Ising model on the spinel cation lattice, with J₁, J₂, J₄ and J₅′

The infinite spinel cation lattice has sites (1,1,−3), (3,−1,−1) of type A and (0,0,0), (2,2,0), (2,0,2), (0,2,2) of type B, repeated with periods (4,4,0), (4,0,4) and (0,4,4), with metric R² = x² + y² + z². Each site has a spin σ = ±1, and H = Σ J σᵢσⱼ, counting each pair once, with couplings labelled by symmetry class.

class | R² | example | pairs per site
1 | 8 | (0,0,0) to (2,2,0), B–B | 2
2 | 11 | (−3,1,1) to (0,0,0), A–B | 4
4 | 24 | (0,0,0) to (4,−2,2), B–B | 4
5′ | 27 | (3,3,3) to (0,0,0), A–B, Δz = ±3 | 4/3

Bound the ground-state energy per site, E₀, for (J₁, J₂, J₄, J₅′) = (5, 1, −2, 1), (20, −6, −5, −4), (−2, −2, 1, 1), (5, −1, 2, −2) and (4, 1, 1, 2).

With spatial averages C = ⟨σᵢσⱼ⟩, the energy per site is E = 2J₁C₁ + 4J₂C₂ + 4J₄C₄ + (4/3)J₅′C₅′. An inequality that holds in every state of a small cluster can be averaged over all the cluster's symmetry images. That makes it a linear constraint on these moments in any configuration, periodic or not. Below, a, b, c, … are the values on a cluster's sites, in order, and brackets give the classes of their pairs. Each step adds a constraint that the last optimum violates, and minimizes E again. The steps were picked from a wider search, with the final certificate known.

For (5, 1, −2, 1), E = 10C₁ + 4C₂ − 8C₄ + (4/3)C₅′. Term by term, E ≥ −70/3 at the moments (C₁, C₂, C₄, C₅′) = (−1, −1, 1, −1).
On the triangle a (0,0,0), b (2,2,0), c (4,−2,2) [ab in class 1; ac, bc in 4], ⟨(a+b−c)²⟩ = 3 + 2C₁ − 4C₄ ≥ 1, as the sum is odd, so L₁ = 1 + C₁ − 2C₄ ≥ 0. It was −2 at the last optimum; now linear programming gives E ≥ −46/3 at (−1, −1, 0, −1).
On the triangle a (0,0,0), b (−3,1,1), c (0,2,2) [ac in 1; ab, bc in 2], (a+b+c)² ≥ 1 gives L₂ = 1 + C₁ + 2C₂ ≥ 0. It was −2; now E ≥ −34/3 at (−1, 0, 0, −1).
On (0,0,0), (2,2,0), (2,0,2) [all pairs in class 1], (a+b+c)² ≥ 1 gives L₃ = 1 + 3C₁ ≥ 0. It was −2; now E ≥ −26/3 at (−1/3, −1/3, 1/3, −1).
On (0,0,0), (2,2,0), (−1,−1,3) [ab in 1; ac in 2; bc in 5′], (a+b+c)² ≥ 1 gives L₄ = 1 + C₁ + C₂ + C₅′ ≥ 0. It was −2/3; now E ≥ −70/9 at (−1/3, −1/3, 1/3, −1/3).
On a (3,−1,−1), b (0,0,0), c (2,2,0), d (2,0,2), e (0,2,2) [bc, bd, be, cd, ce, de in 1; ab, ac, ad in 2; ae in 5′], ⟨(a+b+c+d+e)²⟩ = 5 + 12C₁ + 6C₂ + 2C₅′ ≥ 1, so L₅ = 2 + 6C₁ + 3C₂ + C₅′ ≥ 0. It was −4/3; now E ≥ −20/3 at (0, −1/2, 1/2, −1/2).
The certificate is E + 20/3 = 4L₁ + (1/2)L₂ + (1/2)L₄ + (5/6)L₅, in which no term is negative. From above, a search of periodic cells suggests σ = −1 only at (−2,0,−2), (4,2,−2), (2,4,−2), (−2,−2,0), (0,0,0), (4,4,0), (4,−2,2), (2,0,2), (0,2,2), (2,−2,4), (−2,2,4), (0,4,4), with periods (8,0,0), (0,8,0), (0,0,8) (24-site cell). Per cell 24 of 48, 72 of 96, 24 of 96 and 24 of 32 pairs are antiparallel, which matches the optimum, so E₀ = −20/3.
Relative to the ordering energy (a uniformly random configuration’s energy minus this one’s), 20/3, the gap went 250%, 130%, 70%, 30%, 17%, 0, and dropping one constraint reopens it to 70% (L₁), 6.0% (L₂), 3.3% (L₄) or 17% (L₅). For general couplings the multipliers are −2J₄ on L₁, (5J₂ − J₁ − J₄ − J₅′)/2 on L₂, (J₂ + 3J₅′ − J₁ − J₄)/2 on L₄ and (3J₁ − 3J₂ + 3J₄ − J₅′)/6 on L₅. Varying J₄ alone, the proof holds for −11/3 ≤ J₄ ≤ −1. Below −11/3 the structure is beaten by σ = −1 on type A and σ = +1 on type B, with moments (1, −1, 1, −1). Above −1 it is beaten by σ = −1 only where 2x + y ≡ 0, 6 mod 8 (12-site cell), with moments (−1/3, 0, 1/3, 0).

For (20, −6, −5, −4), E = 40C₁ − 24C₂ − 20C₄ − (16/3)C₅′. With L₁ to L₅, E ≥ −148/3 at (−1/3, 1, 1/3, 1).
On the sites of L₂, (a−b+c)² ≥ 1 gives L₆ = 1 + C₁ − 2C₂ ≥ 0. It was −4/3; now E ≥ −100/3 at (−1/3, 1/3, 1/3, 1).
On the sites of L₄, (a+b−c)² ≥ 1 gives L₇ = 1 + C₁ − C₂ − C₅′ ≥ 0. It was −2/3; now E ≥ −268/9 at (−1/3, 1/3, 1/3, 1/3).
On the sites of L₅, ⟨(b+c+d+e−a)²⟩ = 5 + 12C₁ − 6C₂ − 2C₅′ ≥ 1, so L₈ = 2 + 6C₁ − 3C₂ − C₅′ ≥ 0. It was −4/3; now E ≥ −74/3 at (0, 1/2, 1/2, 1/2).
The certificate is E + 74/3 = 10L₁ + (11/2)L₆ + (3/2)L₇ + (23/6)L₈. Take σ = −1 only at (2,4,−2), (0,0,0), (4,−2,2), (−2,2,4), with periods (8,0,0), (0,8,0), (0,0,8) (24-site cell). Per cell 24 of 48, 24 of 96, 24 of 96 and 8 of 32 pairs are antiparallel, which matches the optimum, so E₀ = −74/3.
Relative to the ordering energy, 74/3, the gap went 100%, 35%, 21%, 0, and dropping one constraint reopens it to 46% (L₁), 18% (L₆), 2.7% (L₇) or 21% (L₈). The simpler choice of σ = −1 only where 2x + y ≡ 0, 6 mod 8 (12-site cell) has moments (−1/3, 0, 1/3, 0), so the certificate's nonzero terms are L₆ = 2/3 and L₇ = 2/3, and it lies (11/2)·(2/3) + (3/2)·(2/3) = 14/3 above the lower bound.

For (−2, −2, 1, 1), E = −4C₁ − 8C₂ + 4C₄ + (4/3)C₅′. With L₁ to L₈, E ≥ −52/3 at (1, 1, −1, −1).
On (0,0,0), (−3,1,1), (−2,4,2) [ab, bc in 2; ac in 4], (a−b+c)² ≥ 1 gives L₉ = 1 − 2C₂ + C₄ ≥ 0. It was −2; now E ≥ −28/3 at (1, 1, 1, −1).
On the sites of L₄, (b+c−a)² ≥ 1 gives L₁₀ = 1 − C₁ − C₂ + C₅′ ≥ 0. It was −2; now E ≥ −8 at (1, 0, −1, 0).
On (−2,−2,0), (0,0,0), (2,0,2) [ab, bc in 1; ac in 4], (a−b+c)² ≥ 1 gives L₁₁ = 1 − 2C₁ + C₄ ≥ 0. It was −2; now E ≥ −20/3 at (1, 1, 1, 1).
The certificate is E + 20/3 = (10/3)L₉ + (4/3)L₁₀ + (2/3)L₁₁ + (4/3)(1 − C₁). Take σ = +1 everywhere. Per cell 0 of 12, 0 of 24, 0 of 24 and 0 of 8 pairs are antiparallel, which matches the optimum, so E₀ = −20/3.
Relative to the ordering energy, 20/3, the gap went 160%, 40%, 20%, 0, and dropping one constraint reopens it to 30% (L₉), 40% (L₁₀) or 20% (L₁₁). As C₂ = 1 − (1/2)L₉ + (1/2)L₁₁ − (1 − C₁), and C₂ ≤ 1 always, any configuration within ε of E₀ has 1 − (3/4)ε ≤ C₂ ≤ 1.

For (5, −1, 2, −2), E = 10C₁ − 4C₂ + 8C₄ − (8/3)C₅′. With L₁ to L₁₁, E ≥ −38/3 at (−1/3, −1/3, −1, 1).
On (−4,2,−2), (0,0,0), (−2,4,2) [all pairs in class 4], (a+b+c)² ≥ 1 gives L₁₂ = 1 + 3C₄ ≥ 0. It was −2; now E ≥ −22/3 at (−1/3, −1/3, −1/3, 1).
On a (0,−2,−2), b (3,−1,−1), c (0,0,0), d (2,2,0), e (2,0,2) [ac, cd, ce, de in 1; ab, bc, bd, be in 2; ad, ae in 4], ⟨(a+b+c+d+e)²⟩ = 5 + 8C₁ + 8C₂ + 4C₄ ≥ 1, so L₁₃ = 1 + 2C₁ + 2C₂ + C₄ ≥ 0. It was −2/3; now E ≥ −146/21 at (−5/21, −2/21, −1/3, 6/7).
On (1,1,−3), (0,0,0), (4,4,0) [ab in 2; ac in 5′; bc in a further class 6″, with R² = 32], (a+b−c)² ≥ 1 gives 1 + C₂ − C₅′ − C₆″ ≥ 0. On a (0,−2,−2), b (−2,0,−2), c (−2,−2,0), d (0,0,0), e (2,2,0), f (2,0,2), g (0,2,2) [ab, ac, ad, bc, bd, cd, de, df, dg, ef, eg, fg in 1; ae, af, be, bg, cf, cg in 4; ag, bf, ce in 6″], ⟨(a+b+c+d+e+f+g)²⟩ = 7 + 24C₁ + 12C₄ + 6C₆″ ≥ 1, so 1 + 4C₁ + 2C₄ + C₆″ ≥ 0. Adding these two cancels C₆″ and leaves L₁₄ = 2 + 4C₁ + C₂ + 2C₄ − C₅′ ≥ 0. It was −4/7; now E ≥ −20/3 at (−1/6, 1/12, −1/3, 3/4).
The certificate is E + 20/3 = L₇ + (7/6)L₈ + (7/3)L₁₂ + (1/2)L₁₄. Take σ = −1 only at (0,2,−6), (−2,2,−4), (0,4,−4), (1,1,−3), (−1,3,−1), (0,0,0), (2,2,0), (2,0,2), (3,3,3), (0,−2,6), (−2,0,6), (1,5,9), with periods (4,4,0), (4,−4,0), (0,0,16) (24-site cell). Per cell 28 of 48, 44 of 96, 64 of 96 and 4 of 32 pairs are antiparallel, which matches the optimum, so E₀ = −20/3.
Relative to the ordering energy, 20/3, the gap went 90%, 10%, 4.3%, 0, and dropping one constraint reopens it to 3.3% (L₇), 23% (L₈), 23% (L₁₂) or 4.3% (L₁₄). For general couplings the multipliers are (−J₁ − J₂ − 3J₅′)/2 on L₇, (3J₁ − 9J₂ + 5J₅′)/12 on L₈, (8J₄ + J₅′ − J₁ − 5J₂)/6 on L₁₂ and (J₁ + 5J₂ − J₅′)/4 on L₁₄. Varying J₅′ alone, the proof holds for −24/5 ≤ J₅′ ≤ −4/3. Above −4/3 the structure is beaten by σ = −1 only where y ≡ 0, 3 mod 4 (6-site cell), with moments (−1/3, 0, −1/3, 0).

For (4, 1, 1, 2), E = 8C₁ + 4C₂ + 4C₄ + (8/3)C₅′. With L₁ to L₁₄, E ≥ −16/3 at (−1/3, 1/3, −1/3, −1).
On the sites of L₁₃, ⟨(a−b+c+d+e)²⟩ = 5 + 8C₁ − 8C₂ + 4C₄ ≥ 1, so L₁₅ = 1 + 2C₁ − 2C₂ + C₄ ≥ 0. It was −2/3; now E ≥ −36/7 at (−5/21, 2/21, −1/3, −6/7).
On (1,1,−3), (0,0,0), (4,4,0) [ab in 2; ac in 5′; bc in 6″], (a−b+c)² ≥ 1 gives 1 − C₂ + C₅′ − C₆″ ≥ 0. On a (0,−2,−2), b (−2,0,−2), c (−2,−2,0), d (0,0,0), e (2,2,0), f (2,0,2), g (0,2,2) [ab, ac, ad, bc, bd, cd, de, df, dg, ef, eg, fg in 1; ae, af, be, bg, cf, cg in 4; ag, bf, ce in 6″], ⟨(a+b+c+d+e+f+g)²⟩ = 7 + 24C₁ + 12C₄ + 6C₆″ ≥ 1, so 1 + 4C₁ + 2C₄ + C₆″ ≥ 0. Adding these two cancels C₆″ and leaves L₁₆ = 2 + 4C₁ − C₂ + 2C₄ + C₅′ ≥ 0. It was −4/7; now E ≥ −5 at (−1/6, −1/12, −1/3, −3/4).
The certificate is E + 5 = (3/2)L₄ + (11/12)L₅ + (7/6)L₁₂ + (1/4)L₁₆. Take σ = −1 only at (2,0,−6), (1,1,−3), (0,−2,−2), (−2,0,−2), (−1,3,−1), (0,2,2), (3,3,3), (−2,2,4), (0,4,4), (0,0,8), (2,2,8), (1,5,9), with periods (4,4,0), (4,−4,0), (0,0,16) (24-site cell). Per cell 28 of 48, 52 of 96, 64 of 96 and 28 of 32 pairs are antiparallel, which matches the optimum, so E₀ = −5.
Relative to the ordering energy, 5, the gap went 6.7%, 2.9%, 0, and dropping one constraint reopens it to 6.7% (L₄), 4.9% (L₅), 14% (L₁₂) or 2.9% (L₁₆). As C₅′ = −3/4 + (9/8)L₄ − (5/16)L₅ − (1/8)L₁₂ + (3/16)L₁₆, any configuration within ε of E₀ has −3/4 − (15/44)ε ≤ C₅′ ≤ −3/4 + (3/4)ε.

The searches whose results were kept took 0.1 s, with candidate clusters and inequalities already listed.